Raising a 2-RDM bound without knowing the answer: 8 electrons in 6 orbitals of the singlet [CH]ON with its O–N bond stretched to 3.25 Å

The singlet CH₃NO (SMILES [CH]ON), with its O–N bond stretched from 1.54 to 3.25 Å. Bond lengths in Å: C–O 1.21. We keep 8 electrons in 6 localized RHF/6-31G orbitals, and freeze the other 16. Filled in the mean field: 1 = π(C–O), 2 = sp(C) + p(N), 3 = σ(O–N), 4 = sp(N). Empty: 5 = σ*(C–O–N), 6 = π*(C–O).

H = Σ h_pq E_pq + ½ Σ (pq|rs)(E_pq E_rs − δ_qr E_ps), where E_pq = a_p†a_q + b_p†b_q, and a and b annihilate up and down electrons. Our bounds are for this finite model, defined by these rounded integrals, with h_pq = h_qp, (pq|rs) = (qp|rs) = (rs|pq) and all others zero. Repulsion integrals under 3 were replaced by their mean field. All energies are in millihartree.
h11 = −3218, h22 = −2664, h33 = −3157, h44 = −2466, h55 = −2619, h66 = −2666, h12 = −1, h13 = −2, h14 = 1, h16 = 242, h23 = 108, h24 = −32, h25 = −2, h34 = −15, h35 = −285, h45 = 48
(11|11) = 619, (11|22) = 331, (11|33) = 532, (11|44) = 159, (11|55) = 358, (11|66) = 508, (22|22) = 499, (22|33) = 285, (22|44) = 194, (22|55) = 338, (22|66) = 449, (33|33) = 575, (33|44) = 237, (33|55) = 384, (33|66) = 416, (44|44) = 768, (44|55) = 362, (44|66) = 142, (55|55) = 397, (55|66) = 351, (66|66) = 562
(12|12) = 17, (13|13) = 26, (15|15) = 10, (16|16) = 147, (23|23) = 25, (24|24) = 11, (25|25) = 107, (26|26) = 62, (34|34) = 11, (35|35) = 127, (36|36) = 10, (45|45) = 35, (56|56) = 16
(11|16) = −120, (11|23) = −54, (11|24) = 6, (11|25) = 49, (11|35) = 154, (11|45) = −9, (22|16) = 88, (22|23) = −38, (22|24) = 3, (22|25) = 109, (22|35) = −12, (22|45) = −4, (33|16) = −124, (33|23) = −38, (33|24) = 6, (33|25) = 3, (33|34) = 3, (33|35) = 159, (33|45) = −11, (44|16) = −16, (44|23) = 70, (44|25) = −130, (44|35) = −106, (55|16) = −21, (55|23) = −3, (55|24) = 4, (55|35) = 10, (55|45) = −7, (66|16) = 24, (66|23) = −54, (66|24) = 5, (66|25) = 98, (66|35) = 77, (66|45) = −7
(12|13) = −3, (12|15) = 4, (12|26) = 32, (12|56) = 11, (13|15) = 10, (13|36) = −13, (13|56) = −11, (15|26) = 10, (15|36) = −9, (16|25) = 41, (16|35) = −83, (16|45) = 3, (23|25) = −45, (23|35) = −34, (24|34) = 11, (24|45) = −20, (25|35) = 22, (26|36) = −3, (26|56) = 19, (34|45) = −20, (35|45) = −3

We want a good lower bound on the energy E of the lowest singlet, and will compare with a trial state only at the end. The variational 2-RDM (two-electron reduced density matrix) lower bound, or bootstrap, is a semidefinite program. Its unknowns are the one- and two-body moments (expectation values), and it minimizes ⟨H⟩ under conditions that the true state meets. The moments that it finds, the minimizer, need not be those of any state. They can be taken real, and averaged over spin rotations. We start with the sum rules ⟨N⟩ = 8, ⟨E_pq N⟩ = 8⟨E_pq⟩ and ⟨S²⟩ = 0, and with ⟨O†O⟩ ≥ 0 for every O that removes two electrons (the P condition), adds two (Q) or moves one (G). At each step we try further conditions, going on to larger ones, up to a limit, if none gains much. We shortlist them by their results, and from that list keep the cheapest that gains at least nine tenths as much as the best.

For orbital 1, say, α1 = a1†a1, β1 = b1†b1, α1′ = 1 − α1, n1 = E11, m1 = 2 − n1, S1 is its spin, and s1 projects on single occupation. Numbers are computed in floating point unless they are called proved. Proved bounds are rounded outwards. Unproved energies and gains can be off by 1 in their last digit, as we round them so that they add up. Working uses the printed numbers, an expectation value given without working uses the unrounded moments, and a 0 may be a small number rounded.

Step 1. P, Q and G give −13877.898. We show a few of the moments, rounded, in units of 10⁻⁴.
moment | meaning | minimizer
n5 | electrons in σ*(C–O–N) | 1517
n6 | electrons in π*(C–O) | 1057
m3 | holes in σ(O–N) | 937
m3n5 | holes in σ(O–N) times electrons in σ*(C–O–N) | 1684
m1n6 | holes in π(C–O) times electrons in π*(C–O) | 1459
m2n5 | holes in orbital 2 times electrons in σ*(C–O–N) | 1336
S1·S6 | spin correlation of π(C–O) and π*(C–O) | −202
S3·S5 | spin correlation of σ(O–N) and σ*(C–O–N) | −136
S5·S6 | spin correlation of σ*(C–O–N) and π*(C–O) | −117
E53² | a pair from σ(O–N) to σ*(C–O–N) | −3169
E61² | a pair from π(C–O) to π*(C–O) | −2895
E52² | a pair from orbital 2 to σ*(C–O–N) | −2614

Erdahl's T1 condition is ⟨O†O + OO†⟩ ≥ 0 for any sum O of products of three annihilators. The three-body terms cancel. T2 is like T1, but for products of a creator followed by two annihilators. The negative eigenvalues of the whole T1 matrix, over spin orbitals, add up to −1436 in those units, with most weight on products of the orbitals 256 (14%), 255 (12%), 126 (11%) and 166 (11%). Those of T2 add up to −10098, led by 1†25 (6%), 2†25 (5%), 3†25 (4%) and 5†26 (4%).

To find the numbered tests, we scan thousands of simple inequalities at the minimizer, and pick a few that it breaks, favouring short ones with a large estimated gain.

(1) X = α1′ + β5 − α6 takes integer values, so X(X − 1) ≥ 0.
⟨½X(X − 1)⟩ = ⟨α6 + α1′β5 − α1′α6 − β5α6⟩ = 529 + 173 − 432 − 310 = −40, which is impossible.

(2) The spin of π*(C–O) can couple to orbital 2 only while that holds one electron, and S2·S6 is −¾ in a singlet and ¼ in a triplet. So S2·S6 ≤ ¼ s2.
⟨¼ s2 − S2·S6⟩ = ¼(97) − 74 ≈ −50, which is impossible.

Braces limit O to some orbitals. Three sets in braces give the orbitals for each of O's three factors. We can ask that a few orbitals have a positive reduced density matrix, with only the electron numbers and spins that the other orbitals can complete. Its higher moments are new unknowns, shared with any other condition on those orbitals.
A condition's cost is its number of Lagrange multipliers: one for an equation or inequality, and r(r + 1)/2 for each spin block with r rows, which makes 2034 for P, Q and G. Its least eigenvalue is that of its matrix at the current minimizer, in the moments' units, with a row for each distinct product of operators. Its gain is the rise in the bound when we add it and solve again. A density matrix has a row for each allowed state. Higher moments are chosen to make the least eigenvalue as large as possible, even where kept conditions share them.
To search for good orbitals for a type of condition, we estimate the gains of many choices, solve with up to three of the most promising, and list the best. Other candidates may just take the orbitals of a numbered test. In all we solve with 13 conditions, and list 7.
condition | cost | least eigenvalue | gain
(1) alone | 1 | – | 0.238
T1 on {1,2} | 3 | 9250 | 0.000
density matrix of {2,6} | 15 | −25 | 0.377
T2 on {2,5}†{6}{1,6} | 24 | −44 | 0.507
(1) for every choice of orbitals | 60 | – | 0.239
density matrix of {2,3,5} | 91 | −14 | 1.877
T1 on {1,6}{2,6}{2,5,6} | 101 | −80 | 1.482
We keep the density matrix of {2,3,5}, and the bound rises to −13876.021.

Step 2. From here on we mostly pick moments that have changed a lot, or that a test below depends on.
moment | meaning | last minimizer | minimizer
n6 | electrons in π*(C–O) | 1057 | 970
m2m3 | holes in orbital 2 times holes in σ(O–N) | 387 | 169
S2·S3 | spin correlation of orbital 2 and σ(O–N) | −14 | −51
E61 | an electron from π(C–O) to π*(C–O) | 457 | 527
E61m2 | an electron from π(C–O) to π*(C–O), times holes in orbital 2 | 102 | 186

The negative eigenvalues of T1 add up to −971, led by 256 (16%), 126 (14%), 166 (12%) and 116 (8%). Those of T2 add up to −6242, led by 1†25 (6%), 2†16 (5%), 6†16 (4%) and 5†16 (4%).

(3) This tests the amplitude for moving an electron from π(C–O) to π*(C–O) with the T2 operators u = b6†a1a6, v = b2†a1a2 and w = b2†a2a6, writing (u,v) for ⟨u†v + vu†⟩.
(u,u) = ⟨α1α6β6′ + α1′α6′β6⟩ = ⟨α6 − α1′α6 + α1′β6 − α6β6⟩ = 485 − 435 + 297 − 339 = 8
(v,v) = ⟨α1α2β2′ + α1′α2′β2⟩ = ⟨β2′ + α1′α2′ − α1′β2′ − α2′β2′⟩ = 360 + 98 − 144 − 276 = 38
(w,w) = ⟨α2β2′α6 + α2′β2α6′⟩ = ⟨α2′ − α2′β2′ − α2′α6 + β2′α6⟩ = 360 − 276 − 144 + 195 = 135
(u,v) = ⟨−a2†b6†b2a6⟩ = 51
(u,w) = ⟨−a2†b6†b2a1⟩ = 36
(v,w) = ⟨a6†a1α2′ − a6†a1β2′⟩ = 29 − 64 = −35
For O = 3u − 2v − w, (O,O) = 9(8) + 4(38) + 135 − 12(51) − 6(36) + 4(−35) = −609, which is impossible.

(4) X = α1′ + β1′ + α2′ + α3′ − α6 − β6 takes integer values, so X(X − 1) ≥ 0.
⟨½X(X − 1)⟩ = ⟨α6 + β6 + α1′β1′ + α1′α2′ + β1′α2′ + α1′α3′ + β1′α3′ − α1′α6 − β1′α6 − α1′β6 − β1′β6 + α2′α3′ − α2′α6 − α2′β6 − α3′α6 − α3′β6 + α6β6⟩ = 485 + 485 + 262 + 98 + 144 + 48 + 75 − 435 − 297 − 297 − 435 + 25 − 144 − 195 − 77 − 94 + 339 = −13, which is impossible.

(5) W = 3 S1·S6 − 5 S2·S6 vanishes unless π*(C–O) has an unpaired electron. If only orbital 1 has one too, W ≥ −9/4, and if only 2 has, W ≥ −5/4. If both have, W is −½ in the quartet and −3 or 4 in the doublets. So W ≥ −3 s6.
⟨3 s6 + 3 S1·S6 − 5 S2·S6⟩ = 3(292) + 3(−207) − 5(76) = −125, which is impossible.

We solve with 16 conditions, and list 10.
condition | cost | least eigenvalue | gain
(4) alone | 1 | – | 0.023
(5) alone | 1 | – | 0.038
density matrix of {2,6} | 15 | −17 | 0.159
T2 on {2,3}†{6}{2,3} | 46 | −51 | 0.285
T1 on {1,6}{2,6}{2,5,6} | 101 | −67 | 1.062
T1 on {1,5}{2,6}{2,5,6} | 115 | −67 | 1.045
(5) for every choice of orbitals | 120 | – | 0.041
T2 on {2,6}†{1,2}{2,6} | 126 | −46 | 0.477
density matrices of {1,2,6} and {2,3,6} | 182 | −8.2 | 1.534
T1 on {1,2,5,6} | 220 | −71 | 1.186
We keep the density matrices of {1,2,6} and {2,3,6}, and the bound rises to −13874.487.

Step 3.
moment | meaning | last minimizer | minimizer
m2n6 | holes in orbital 2 times electrons in π*(C–O) | 679 | 542
S2·S6 | spin correlation of orbital 2 and π*(C–O) | 76 | 26
S5·S6 | spin correlation of σ*(C–O–N) and π*(C–O) | −107 | −69
E53 | an electron from σ(O–N) to σ*(C–O–N) | −245 | −274
E52n6 | an electron from orbital 2 to σ*(C–O–N), times electrons in π*(C–O) | −160 | −198

The negative eigenvalues of T1 add up to −647, led by 256 (13%), 126 (11%), 166 (10%) and 255 (8%). Those of T2 add up to −4520, led by 1†25 (6%), 5†16 (4%), 2†16 (4%) and 5†26 (4%).

(6) This tests the amplitude for moving a pair from orbital 2 to π*(C–O) with the T2 operators u = b2†a1a6, v = b5†a1a6, w = b6†a1a5 and x = b6†a1a2.
(u,u) = ⟨α1β2′α6 + α1′β2α6′⟩ = ⟨α1′ − α1′β2′ − α1′α6 + β2′α6⟩ = 56
(v,v) = ⟨α1β5′α6 + α1′β5α6′⟩ = ⟨α6 + α1′β5 − α1′α6 − β5α6⟩ = 18
(w,w) = ⟨α1α5β6′ + α1′α5′β6⟩ = ⟨α5 − α1′α5 + α1′β6 − α5β6⟩ = 701
(x,x) = ⟨α1α2β6′ + α1′α2′β6⟩ = ⟨1 − α1′ − α2′ − β6 + α1′α2′ + α1′β6 + α2′β6⟩ = 9233
(u,v) = ⟨b5†b2α1′ − b5†b2α6⟩ = 33
(u,w) = ⟨−a6†b6†b2a5⟩ = 53
(u,x) = ⟨−a6†b6†b2a2⟩ = 714
(v,w) = ⟨−a6†b6†b5a5⟩ = −61
(v,x) = ⟨−a6†b6†b5a2⟩ = 53
(w,x) = ⟨a5†a2 − a5†a2α1′ − a5†a2β6⟩ = −131
For O = 13u − 10v − 2w − x, (O,O) = 169(56) + 100(18) + 4(701) + 9233 − 260(33) − 52(53) − 26(714) + 40(−61) + 20(53) + 4(−131) = −8503, which is impossible.

T2′ extends T2 by letting each of its two squares add its own single annihilators, on any of the same orbitals, to O.
We solve with 24 conditions, and list 10.
condition | cost | least eigenvalue | gain
(6) alone | 1 | – | 0.202
density matrix of {2,5,6} | 91 | −5.2 | 0.646
T2 on {2,5,6}†{1}{2,5,6} | 216 | −31 | 0.267
T1 on {1,2,5,6} | 220 | −42 | 0.359
density matrices of {1,2,3}, {1,2,4}, {1,5,6} and {2,5,6} | 364 | −5.2 | 0.774
T2 on {1,2,5,6}†{6}{1,2,3} | 378 | −22 | 0.160
T1 on {1,6}{2,3,5,6}{2,3,5,6} | 451 | −70 | 0.736
T2 on {2,5,6}†{1,5}{1,2,6} | 681 | −44 | 0.401
T1 on {1,2,3,5,6} | 875 | −71 | 0.900
T2′ on {2,3,5,6}†{1,5}{2,6} | 1039 | −42 | 0.382
We keep T1 on {1,2,3,5,6}, and the bound rises to −13873.587.

Step 4.
moment | meaning | last minimizer | minimizer
m2 | holes in orbital 2 | 667 | 631
n5 | electrons in σ*(C–O–N) | 1547 | 1469
n6 | electrons in π*(C–O) | 969 | 947
m1m2 | holes in π(C–O) times holes in orbital 2 | 319 | 243
E61E53 | electrons from π(C–O) to π*(C–O) and from σ(O–N) to σ*(C–O–N) | 2599 | 2656

The negative eigenvalues of T1 add up to −130, led by 255 (27%), 355 (12%), 455 (11%) and 466 (7%). Those of T2 add up to −2361, led by 1†25 (5%), 5†16 (3%), 3†25 (3%) and 2†25 (3%).

(7) This tests the amplitude for moving an electron from π(C–O) to π*(C–O) with the T2 operators u = b6†a1a6, v = b2†a1a2, w = b2†a2a6 and x = b3†a1a3.
(u,u) = ⟨α1α6β6′ + α1′α6′β6⟩ = ⟨α6 − α1′α6 + α1′β6 − α6β6⟩ = 474 − 399 + 246 − 301 = 20
(v,v) = ⟨α1α2β2′ + α1′α2′β2⟩ = ⟨β2′ + α1′α2′ − α1′β2′ − α2′β2′⟩ = 316 + 47 − 75 − 222 = 66
(w,w) = ⟨α2β2′α6 + α2′β2α6′⟩ = ⟨α2′ − α2′β2′ − α2′α6 + β2′α6⟩ = 316 − 222 − 109 + 124 = 109
(x,x) = ⟨α1α3β3′ + α1′α3′β3⟩ = ⟨β3′ + α1′α3′ − α1′β3′ − α3′β3′⟩ = 444 + 56 − 79 − 285 = 136
(u,v) = ⟨−a2†b6†b2a6⟩ = 15
(u,w) = ⟨−a2†b6†b2a1⟩ = 23
(u,x) = ⟨−a3†b6†b3a6⟩ = 27
(v,w) = ⟨a6†a1α2′ − a6†a1β2′⟩ = 32 − 55 = −23
(v,x) = ⟨−a2†b3†b2a3⟩ = −43
(w,x) = 0
For O = 6u − 3v − 2w − 2x, (O,O) = 36(20) + 9(66) + 4(109) + 4(136) − 36(15) − 24(23) − 24(27) + 12(−23) + 12(−43) + 8(0) = −238, which is impossible.

We solve with 11 conditions, and list 6.
condition | cost | least eigenvalue | gain
density matrices of {1,2,3}, {1,5,6} and {3,4,5} | 273 | −0.52 | 0.072
density matrix of {1,2,3,6} | 507 | −1.8 | 0.965
T2 on {2,3,6}†{1,2}{2,3,6} | 681 | −7.4 | 0.052
T1 on {2,3,4,5,6} | 875 | −17 | 0.064
T2 on {2,3,5,6}†{1,6}{1,2,3} | 1200 | −17 | 0.213
T1 on {3,5,6}{2,3,5,6}{1,2,4,5,6} | 1411 | −16 | 0.064
We keep the density matrix of {1,2,3,6}, and the bound rises to −13872.622.

Step 5.
moment | meaning | last minimizer | minimizer
S3·S4 | spin correlation of σ(O–N) and sp(N) | −22 | −2
S4·S6 | spin correlation of sp(N) and π*(C–O) | −10 | −32
S5·S6 | spin correlation of σ*(C–O–N) and π*(C–O) | −83 | −67
E53 | an electron from σ(O–N) to σ*(C–O–N) | −268 | −297
E54² | a pair from sp(N) to σ*(C–O–N) | −645 | −691

The negative eigenvalues of T1 add up to −127, led by 255 (21%), 466 (11%), 355 (10%) and 166 (9%). Those of T2 add up to −2089, led by 5†56 (4%), 1†25 (3%), 3†25 (3%) and 2†25 (3%).

We solve with 10 conditions, and list 6.
condition | cost | least eigenvalue | gain
density matrix of {1,2,5,6} | 507 | −1.6 | 0.778
T1 on {2,3,4,5,6} | 875 | −12 | 0.039
density matrices of {1,2,5,6} and {2,3,4,5} | 1014 | −1.7 | 0.964
T2 on {2,3,5,6}†{1,6}{1,2,3} | 1200 | −7.2 | 0.063
T2 on {2,3,4,5}†{1,6}{2,3,5} | 1476 | −27 | 0.310
T1 on {2,3,5,6}{2,3,5,6}{1,3,4,5,6} | 1514 | −10 | 0.041
We keep the density matrices of {1,2,5,6} and {2,3,4,5}, and the bound rises to −13871.658.

Step 6.
moment | meaning | last minimizer | minimizer
m4 | holes in sp(N) | 82 | 32
m4n6 | holes in sp(N) times electrons in π*(C–O) | 88 | 4
S4·S6 | spin correlation of sp(N) and π*(C–O) | −32 | −1
E53² | a pair from σ(O–N) to σ*(C–O–N) | −3031 | −3049
E52E53 | electrons from orbital 2 to σ*(C–O–N) and from σ(O–N) to σ*(C–O–N) | −1185 | −1258

The negative eigenvalues of T1 add up to −10, led by 256 (26%), 356 (24%), 155 (22%) and 166 (8%). Those of T2 add up to −325, led by 1†16 (6%), 3†35 (6%), 6†16 (6%) and 3†15 (5%).

Doublet or quartet limits O to that spin.
We solve with 9 conditions, and list 8.
condition | cost | least eigenvalue | gain
density matrices of {1,2,4}, {1,3,4}, {1,3,5} and {1,4,5} | 364 | 0 | 0.005
density matrix of {1,2,5,6} | 507 | 0 | 0.000
T2 on {2,3,4,5,6}†{2,5}{1,3,6} | 2295 | −3.3 | 0.035
all of T1 | 2695 | −3.6 | 0.072
quartet T2 on {1,2,3,5,6}†{1,3,4,5,6}{2,3,4,5,6} | 2850 | −5.8 | 0.123
T2 on {2,3,4,5,6}†{3,5}{1,2,3,4,5,6} | 6085 | −4.1 | 0.058
T2 on {1,2,3,4,5,6}†{1,3,5}{2,3,4,5,6} | 14874 | −12 | 0.498
T2′ on {1,2,3,4,5,6}†{1,2,3,4,5}{1,2,3,4,5} | 15033 | −18 | 0.505
The last addition has cut the gain of the density matrix of {1,2,5,6} from 0.778 to 0.000. We keep T2 on {1,2,3,4,5,6}†{1,3,5}{2,3,4,5,6}, and the bound rises to −13871.160.

We stop here, as the conditions' gains have become small next to their total so far.

How much is still missing? The bound has risen by 6.738, while the sum of T2's negative eigenvalues, in units of 10⁻⁴, has gone from −10098 to −111. But that sum can't see what T2 itself misses, so a small one doesn't mean a small gap. To know, we need an upper bound.
A configuration lists the number of electrons in each orbital. The upper bound comes from a trial state, here the lowest singlet eigenvector, at −13869.936. Its main configurations, with their weights rounded down, are 222200 89.0%, 220220 2.3%, 121211 1.8%, 022202 1.7%, 202220 1.3%, 211220 0.93%. So the gap was 7.962 and is now 1.224, with 85% of it closed.

These six additions cost 17543. Leaving out each addition in turn would lose 0.000, 0.000, 0.038, 0.091, 0.444 and 0.498. So the density matrices of {1,2,6} and {2,3,6}, for one, could now be dropped. For comparison, P, Q and G would leave 4.383 with all of T1 at a cost of 2695, or 0.402 with all of T2′ at a cost of 30201.

For the conditions that we kept, the Lagrange multipliers write H as a constant plus terms with nonnegative expectation values (a sum-of-squares certificate, too long to print). Rounding them and the trial state, checking in exact arithmetic and rounding the result outwards proves −13871.161 ≤ E ≤ −13869.935.
Evaluating the certificate in the trial state shows where the remaining gap is, rounded so as to add up: 0.052 in Q, 0.767 in G, 0.001 in the density matrix of {2,3,5}, 0.003 in the density matrices of {1,2,6} and {2,3,6}, 0.051 in T1 on {1,2,3,5,6}, 0.012 in the density matrix of {1,2,3,6}, 0.031 in the density matrices of {1,2,5,6} and {2,3,4,5} and 0.307 in T2 on {1,2,3,4,5,6}†{1,3,5}{2,3,4,5,6}. The other condition has under 0.001.